The order of levels in a quadratic-plus-quartic potential in two dimensions

(a) A particle in two dimensions has H = −∇² + V with V = 2r⁴ − r²/4 (ħ²/2m = 1). Let E(n, ℓ) be the level with n radial nodes and angular momentum ℓ ≥ 0. Place E(1, 1) among the nodeless levels E(0, ℓ).
(b) As in (a), with V = 2r⁴ − 2r².
(c) As in (a), with V = 2r⁴ − 4r².

Bounds are rounded outwards (lower ones down, upper ones up). Percentages come from the rounded numbers as printed.

(a) Sector ℓ = 1. Writing ψ = re^(iθ)f(r) makes f a radial function in 4 dimensions, with ∇²f = f″ + 3f′/r and weight r³. The harmonic potential V₀ = 25r²/4 has levels eₙ = (5/2)(4n + 4). Since
  V − V₀ + 16/3 = 2r⁴ − 13r²/2 + 16/3 = 2(r² − 13/8)² + 5/96 ≥ 0
min–max gives E(1, 1) ≥ 20 − 16/3 = 44/3.

Take φ = r^(1/4) e^(−3r²/2) and the orthogonal χ = (r² − 3/4)φ. Matrix elements are taken as (g, Hh) = ∫(g′h′ + Vgh). Averaging over the normalized φ², ⟨rⁿ⁺²⟩/⟨rⁿ⟩ = (2n + 9)/12, so ⟨1/r²⟩ = 12/5, ⟨r²⟩ = 3/4, ⟨r⁴⟩ = 13/16, ⟨r⁶⟩ = 221/192 and ⟨r⁸⟩ = 1547/768. Then
  (φ, Hφ) = ⟨2r⁴ + 35r²/4 − 3/2 + 1/(16r²)⟩ = 13/8 + 105/16 − 3/2 + 3/20 = 547/80
  (φ, Hχ) = ⟨2r⁶ + 29r⁴/4 − 225r²/16 + 27/16 − 3/(64r²)⟩ = 221/96 + 377/64 − 675/64 + 27/16 − 9/80 = −187/240
  (χ, Hχ) = ⟨2r⁸ + 23r⁶/4 − 51r⁴/2 + 1359r²/64 − 27/16 + 9/(256r²)⟩ = 1547/384 + 5083/768 − 663/32 + 4077/256 − 27/16 + 27/320 = 4081/960
  ‖χ‖² = ⟨r⁴ − 3r²/2 + 9/16⟩ = 13/16 − 9/8 + 9/16 = 1/4
The Ritz values solve (E − 547/80)(E − 4081/240) = 34969/14400, so E(0, 1) ≤ 2861/240 − √((61/12)² + 34969/14400) < 6.61 and E(1, 1) ≤ 2861/240 + √((61/12)² + 34969/14400) < 17.24.

Sector ℓ = 2, where ψ = r²f(r) times a harmonic and the weight is r⁵. The state f = e^(−ar²/2) has ⟨rⁿ⁺²⟩/⟨rⁿ⟩ = (n + 6)/(2a), and kinetic energy 3a. So ⟨H⟩ = 3a + 24/a² − 3/(4a), which has a minimum near a = 2.49, and a = 5/2 gives E(0, 2) ≤ 15/2 + 96/25 − 3/10 = 276/25 = 11.04.

Sector ℓ = 4, where ψ = r⁴f(r) times a harmonic and the weight is r⁹. Here H ≥ inf U with U = V + div W − W² and div W = W′ + 9W/r. For W = 5r/2,
  div W = 25 and W² = 25r²/4
  U = 2r⁴ − 13r²/2 + 25
  U − 59/3 = 2r⁴ − 13r²/2 + 16/3 = 2(r² − 13/8)² + 5/96 ≥ 0
so E(0, 4) ≥ 59/3 > 19.66.

So E(0, 2) < E(1, 1) < E(0, 4), with 14.66 ≤ E(1, 1) ≤ 17.24, a width of 25% of its numerical height above E(0, 1). These bounds don't place E(0, 3). Numerically (uncertified), E(1, 1) ≈ 17.058, E(0, 1) ≈ 6.571, E(0, 2) ≈ 10.944, E(0, 3) ≈ 15.805 and E(0, 4) ≈ 21.076.

(b) Sector ℓ = 1. Writing ψ = re^(iθ)f(r) makes f a radial function in 4 dimensions, with ∇²f = f″ + 3f′/r and weight r³. The harmonic potential V₀ = 4r² has levels eₙ = 2(4n + 4). Since
  V − V₀ + 9/2 = 2r⁴ − 6r² + 9/2 = 2(r² − 3/2)² ≥ 0
min–max gives E(1, 1) ≥ 16 − 9/2 = 23/2.

Take φ = r^(1/4) e^(−5r²/4) and the orthogonal χ = (r² − 9/10)φ. Averaging over the normalized φ², ⟨rⁿ⁺²⟩/⟨rⁿ⟩ = (2n + 9)/10, so ⟨1/r²⟩ = 2, ⟨r²⟩ = 9/10, ⟨r⁴⟩ = 117/100, ⟨r⁶⟩ = 1989/1000 and ⟨r⁸⟩ = 41769/10000. Then
  (φ, Hφ) = ⟨2r⁴ + 17r²/4 − 5/4 + 1/(16r²)⟩ = 117/50 + 153/40 − 5/4 + 1/8 = 126/25
  (φ, Hχ) = ⟨2r⁶ + 49r⁴/20 − 403r²/40 + 27/16 − 9/(160r²)⟩ = 1989/500 + 5733/2000 − 3627/400 + 27/16 − 9/80 = −81/125
  (χ, Hχ) = ⟨2r⁸ + 13r⁶/20 − 432r⁴/25 + 3951r²/200 − 81/40 + 81/(1600r²)⟩ = 41769/5000 + 25857/20000 − 12636/625 + 35559/2000 − 81/40 + 81/800 = 3303/625
  ‖χ‖² = ⟨r⁴ − 9r²/5 + 81/100⟩ = 117/100 − 81/50 + 81/100 = 9/25
The Ritz values solve (E − 126/25)(E − 367/25) = 729/625, so E(0, 1) ≤ 493/50 − √((241/50)² + 729/625) < 4.93 and E(1, 1) ≤ 493/50 + √((241/50)² + 729/625) < 14.80.

Sector ℓ = 2, where ψ = r²f(r) times a harmonic and the weight is r⁵. The state f = e^(−ar²/2) has ⟨rⁿ⁺²⟩/⟨rⁿ⟩ = (n + 6)/(2a), and kinetic energy 3a. So ⟨H⟩ = 3a + 24/a² − 6/a, which has a minimum near a = 2.26, and a = 5/2 gives E(0, 2) ≤ 15/2 + 96/25 − 12/5 = 447/50 = 8.94.

Sector ℓ = 4, where ψ = r⁴f(r) times a harmonic and the weight is r⁹. Here H ≥ inf U with U = V + div W − W² and div W = W′ + 9W/r. For W = 5r/2,
  div W = 25 and W² = 25r²/4
  U = 2r⁴ − 33r²/4 + 25
  U − 82/5 = 2r⁴ − 33r²/4 + 43/5 = 2(r² − 33/16)² + 59/640 ≥ 0
so E(0, 4) ≥ 82/5 = 16.4.

So E(0, 2) < E(1, 1) < E(0, 4), with 11.50 ≤ E(1, 1) ≤ 14.80, a width of 34% of its numerical height above E(0, 1). These bounds don't place E(0, 3). Numerically (uncertified), E(1, 1) ≈ 14.567, E(0, 1) ≈ 4.869, E(0, 2) ≈ 8.676, E(0, 3) ≈ 13.038 and E(0, 4) ≈ 17.851.

(c) Sector ℓ = 1. Writing ψ = re^(iθ)f(r) makes f a radial function in 4 dimensions, with ∇²f = f″ + 3f′/r and weight r³. The harmonic potential V₀ = 4r² has levels eₙ = 2(4n + 4). Since
  V − V₀ + 8 = 2r⁴ − 8r² + 8 = 2(r² − 2)² ≥ 0
min–max gives E(1, 1) ≥ 16 − 8 = 8.

Take φ = √r·e^(−5r²/4) and the orthogonal χ = (r² − 1)φ. Averaging over the normalized φ², ⟨rⁿ⁺²⟩/⟨rⁿ⟩ = (n + 5)/5, so ⟨1/r²⟩ = 5/3, ⟨r²⟩ = 1, ⟨r⁴⟩ = 7/5, ⟨r⁶⟩ = 63/25 and ⟨r⁸⟩ = 693/125. Then
  (φ, Hφ) = ⟨2r⁴ + 9r²/4 − 5/2 + 1/(4r²)⟩ = 14/5 + 9/4 − 5/2 + 5/12 = 89/30
  (φ, Hχ) = ⟨2r⁶ + r⁴/4 − 39r²/4 + 15/4 − 1/(4r²)⟩ = 126/25 + 7/20 − 39/4 + 15/4 − 5/12 = −77/75
  (χ, Hχ) = ⟨2r⁸ − 7r⁶/4 − 15r⁴ + 47r²/2 − 5 + 1/(4r²)⟩ = 1386/125 − 441/100 − 21 + 47/2 − 5 + 5/12 = 1723/375
  ‖χ‖² = ⟨r⁴ − 2r² + 1⟩ = 7/5 − 2 + 1 = 2/5
The Ritz values solve (E − 89/30)(E − 1723/150) = 5929/2250, so E(0, 1) ≤ 542/75 − √((213/50)² + 5929/2250) < 2.67 and E(1, 1) ≤ 542/75 + √((213/50)² + 5929/2250) < 11.79.

Sector ℓ = 2, where ψ = r²f(r) times a harmonic and the weight is r⁵. The state f = e^(−ar²/2) has ⟨rⁿ⁺²⟩/⟨rⁿ⟩ = (n + 6)/(2a), and kinetic energy 3a. So ⟨H⟩ = 3a + 24/a² − 12/a, which has a minimum near a = 2.00, and a = 2 gives E(0, 2) ≤ 6 + 6 − 6 = 6.

Sector ℓ = 4, where ψ = r⁴f(r) times a harmonic and the weight is r⁹. Here H ≥ inf U with U = V + div W − W² and div W = W′ + 9W/r. For W = 7r/3,
  div W = 70/3 and W² = 49r²/9
  U = 2r⁴ − 85r²/9 + 70/3
  U − 73/6 = 2r⁴ − 85r²/9 + 67/6 = 2(r² − 85/36)² + 11/648 ≥ 0
so E(0, 4) ≥ 73/6 > 12.16.

So E(0, 2) < E(1, 1) < E(0, 4), with 8.00 ≤ E(1, 1) ≤ 11.79, a width of 42% of its numerical height above E(0, 1). These bounds don't place E(0, 3). Numerically (uncertified), E(1, 1) ≈ 11.513, E(0, 1) ≈ 2.593, E(0, 2) ≈ 5.750, E(0, 3) ≈ 9.539 and E(0, 4) ≈ 13.830.